The lowest energy per electron in the attractive Hubbard model on the square lattice with flux π

Spin-½ electrons move on an infinite two-dimensional lattice with sites A and B in each cell. Each cell's bonds, with the far end's cell offset in brackets, are of two types:
  α: A–B, B–A(1,0), with t = 1
  β: A–A(0,1), with t = 1; B–B(0,1), with t = −1
Each site has four bonds.

  H = −Σ_bonds t T_ij + Σ_sites U d_i,

with T_ij = Σ_σ (c†_iσ c_jσ + h.c.), n_i = n_i↑ + n_i↓ and d_i = n_i↑ n_i↓. Here U = −6. What is the least x = x_c for which H + xN ≥ 0 at every electron number N? Then −x_c is the infimum of the energy per electron.

Bounds are rounded outwards (lower ones down, upper ones up), and Lanczos's values of Δ up; a tiny safety margin can shift even round values. Percentages come from the printed bounds.

A lower bound on x_c. A pair of energy Δ shows that x_c ≥ −Δ/2. At wave vector k the one-electron levels solve ε² − 4 − 2 cos k₁ − 2 cos 2k₂ = 0. Apply c†_A↑ c†_A↓ + c†_B↑ c†_B↓, summed over the cells R with phase exp(ik·R) at k = (0, 0), to the empty lattice. Lanczos's recursion from this state has the diagonal elements −6, 0, 0, 0, 0 and squared couplings 16, 4, 12, 20/3. Two vectors give Δ = −3 − √(9 + 16) ≤ −8.0000, and further ones −8.1027, −8.1263 and −8.1296.
A larger basis has every configuration, up to translation, that H reaches in a few steps from a pair within one site. With 122 of them, the lowest Δ is about −8.130 at k = (0, 0), −7.423 at (0, π), −8.013 at (π/2, 0), −7.296 at (2π/3, 2π/3), −7.743 at (π, 0), −7.252 at (π, π/2) and −6.787 at (π, π). At k = (0, 0) the proved bounds are:
steps | configurations | x_c is at least
1 | 10 | 4.0000
2 | 26 | 4.0513
3 | 50 | 4.0631
4 | 82 | 4.0648
6 | 170 | 4.0651
Going on to 626 configurations adds nothing at this precision.
One electron at k = (0, 0) has energy at most −2.8284, so x_c ≥ 2.8284, which is no better.

An upper bound. Spread the terms of one cell of H + xN over equivalent places in a cluster operator h, or in several (I, II, …). The whole is then a positive sum of symmetric copies of these, so if the empty state is lowest in each, it is an exact ground state. The table has the least x for which this was proved, with each type of term's total shared equally and with the shares optimized. In equal sharing, each of several clusters counts once for every symmetric copy that it has per cell. All sites are equivalent. Symmetries may change signs of c, so within a type a hopping on a bond of opposite t counts with a minus sign. Sites are named by position, so B10 is site B of cell (1,0).
row | sites | bonds | equal weights | optimized | excess over 4.0651 | seconds
(a) | A00 B00; A00 A01 | 1α; 1β | 5.773 | 5.773 | 42% | <0.1
(b) | A00 B00 A01 | 1α 1β | 5.731 | 5.373 | 32% | <0.1
(c) | A00 B00 A01 B01 | 2α 2β | 4.702 | 4.702 | 16% | <0.1
(d) | A00 B00 B01 A10 | 2α 1β | 6.351 | 5.163 | 27% | <0.1
(e) | A00 B00 A01 B01 A02 | 2α 3β | 5.024 | 4.616 | 14% | 0.2
(f) | B00 A01 B01 B02 A11 | 2α 2β | 6.272 | 5.001 | 23% | <0.1
(g) | A00 B00 A01 B01 A02 B02 | 3α 4β | 4.651 | 4.514 | 11% | 0.3
(h) | A00 B00 A01 B01 B02 A11 | 3α 3β | 5.374 | 4.545 | 12% | 0.4
(i) | A00 B00 A01 B01 A02 B02 A11 | 4α 4β | 4.965 | 4.428 | 8.9% | 1
(j) | B00 A01 B01 A02 B02 B03 A11 A12 | 4α 5β | 5.169 | 4.390 | 8.0% | 3

Row (a), with sites numbered from 1 as listed, has bonds α 12 in I and β 12 in II. At x = 5.78, take
  h on I = −2 T_12 − 6(d_1 + d_2)/2 + 5.78(n_1 + n_2)/2.
  h on II = −2 T_12 − 6(d_1 + d_2)/2 + 5.78(n_1 + n_2)/2.
With 1, 2, … electrons the lowest levels are all positive: about 0.89, 0.008, 3.67, 5.56 on I; 0.89, 0.008, 3.67, 5.56 on II. So x_c ≤ 5.78. The table's 5.773 has a separate certificate, not shown, with less rounded coefficients.

Row (b) has bonds α 12, β 13. At x = 5.38, take
  h = −2 T_12 − 2 T_13 − 8.744 d_1 − 1.628 d_2 − 1.628 d_3 + 6.75 n_1 + 2.005 n_2 + 2.005 n_3.
The levels are all positive: about 0.69, 0.01, 1.56, 2.16, 7.26, 9.52. So x_c ≤ 5.38. The table's 5.373 has a separate certificate.

Row (e) has bonds α 12 34, β 13 24 35. At x = 4.62, take
  h = −0.747 T_12 − 1.253 T_34 − 1.006 T_13 + 0.644 T_24 − 0.35 T_35 − 2.968 d_1 − 0.33 d_2 − 5.766 d_3 − 3.054 d_4 + 0.118 d_5 + 2.204 n_1 + 0.789 n_2 + 3.878 n_3 + 2.323 n_4 + 0.046 n_5.
The levels are all positive: about 0.001, 0.003, 0.05, 0.09, 0.22, 0.40, 2.00, 3.08, 5.47, 6.48. So x_c ≤ 4.62. The table's 4.616 has a separate certificate.

Row (g) has bonds α 12 34 56, β 13 24 35 46. At x = 4.52, take
  h = −0.745(T_12 + T_56)/2 − 1.255 T_34 − (T_13 + T_35)/2 + (T_24 + T_46)/2 − 1.652(d_1 + d_5)/2 − 1.652(d_2 + d_6)/2 − 4.348 d_3 − 4.348 d_4 + 1.488(n_1 + n_5)/2 + 1.488(n_2 + n_6)/2 + 3.032 n_3 + 3.032 n_4.
The levels are all positive: about 0.25, 0.004, 0.31, 0.08, 0.35, 0.22, 0.96, 1.38, 2.38, 2.93, 5.60, 6.08. So x_c ≤ 4.52. The table's 4.514 has a separate certificate.

Row (j) is best, and equal weights reach only 4.651. Result: 4.0651 ≤ x_c ≤ 4.39. So no larger complex can lie more than 0.3249 per electron below the best of the trial states. The upper bound comes from row (j), by a separate certificate that is not shown.